Quenched free energy of a disordered Ising ladder

Ising spins ± sit on an infinite two-leg ladder. A step adds a rung, with weight u if its spins are equal or v if not, times x and y for equal spins along the first and second leg. Steps are independently of type A with (y, u) = (1, 4) or B with (y, u) = (4, 3), equally likely, and x = 2 and v = 1 throughout. Bound γ = lim ⟨ln Z⟩/N = −βf per step.

Bounds are rounded outwards (lower ones down, upper ones up), as are the least and greatest ratios below. Gaps come from the printed numbers.

The state is the last rung, parallel or opposite. From the old state (row) to the new (column), the transfer matrices are A = [12 3; 12 3] and B = [27 6; 18 9].

By Jensen, averaging Z itself bounds γ from above: (1/2)A + (1/2)B = [39 9; 30 12]/2 has the characteristic polynomial 2λ² − 51λ + 99 and top eigenvalue (51 + 3√201)/4 ≈ 23.3831, so γ ≤ 3.1521. Multiplying each type's matrix by some c > 0 only adds ⟨ln c⟩ to γ, but can improve this annealed bound (Morita). Annealing shifts the types' frequencies to 0.321 and 0.679, and c = (2, 1) counters that. It gives [51 12; 42 15]/2, with eigenvalue (33 + 6√23)/2 ≈ 30.8875, and subtracting (1/2) ln 2 leaves γ ≤ 3.0838. Such weights on runs of 2, 3 and 4 steps give 3.0833765, 3.0833765 and 3.0833765. From below, ln Z is convex in the entries' logarithms, so each entry may be replaced by its geometric mean: [18 4.2426; 14.697 5.1962] has eigenvalue 21.7636, and γ ≥ 3.0802.

End the product of matrices with the column e = (1, 1), which doesn't change γ. A step M after the k steps W multiplies Z by a weighted mean of the ratios of WMe's components to We's, whatever came earlier. So the mean logarithms of the least and greatest ratio bound γ.
k = 0: Ae = (15, 15): 15; Be = (33, 27): 27 to 33. So (1/2) ln 15 + (1/2) ln 27 ≤ γ ≤ (1/2) ln 15 + (1/2) ln 33, or 3.001 ≤ γ ≤ 3.103.
k = 1: AAe = (225, 225): 15; ABe = (477, 477): 159/5; BAe = (495, 405): 15; BBe = (1053, 837): 31 to 351/11. So (1/2) ln 15 + (1/4) ln(159/5) + (1/4) ln 31 ≤ γ ≤ (1/2) ln 15 + (1/4) ln(159/5) + (1/4) ln(351/11), or 3.0773 ≤ γ ≤ 3.0847.
k = 2: AAAe = (3375, 3375): 15; AABe = (7155, 7155): 159/5; ABAe = (7155, 7155): 15; ABBe = (15147, 15147): 1683/53; BAAe = (7425, 6075): 15; BABe = (15741, 12879): 159/5; BBAe = (15795, 12555): 15; BBBe = (33453, 26487): 981/31 to 413/13. So 3.08296 ≤ γ ≤ 3.08346.
k = 3: AAAAe = (50625, 50625): 15; AAABe = (107325, 107325): 159/5; AABAe = (107325, 107325): 15; AABBe = (227205, 227205): 1683/53; ABAAe = (107325, 107325): 15; ABABe = (227529, 227529): 159/5; ABBAe = (227205, 227205): 15; ABBBe = (480897, 480897): 31.748 to 31.749; BAAAe = (111375, 91125): 15; BAABe = (236115, 193185): 159/5; BABAe = (236115, 193185): 15; BABBe = (499851, 408969): 1683/53; BBAAe = (236925, 188325): 15; BBABe = (502281, 399249): 159/5; BBBAe = (501795, 397305): 15; BBBBe = (1062153, 840537): 31.733 to 31.751. The unrounded ratios give 3.083349 ≤ γ ≤ 3.083382.

Gaps are relative to the plain annealed bound's excess over the last row's midpoint, 0.0687.
k | sequences | γ ≥ | γ ≤ | gap | time
3 | 16 | 3.083349 | 3.083382 | 0.048% | <0.01 s
4 | 32 | 3.0833746 | 3.0833769 | 0.0033% | <0.01 s
5 | 64 | 3.08337632 | 3.08337648 | 0.00023% | <0.01 s

The periodic chain AB = [378 99; 378 99] grows at 3.0838 per step, above γ. Long pure stretches, with eigenvalues 15 and 18 + 3√21, give 3.0829, below γ.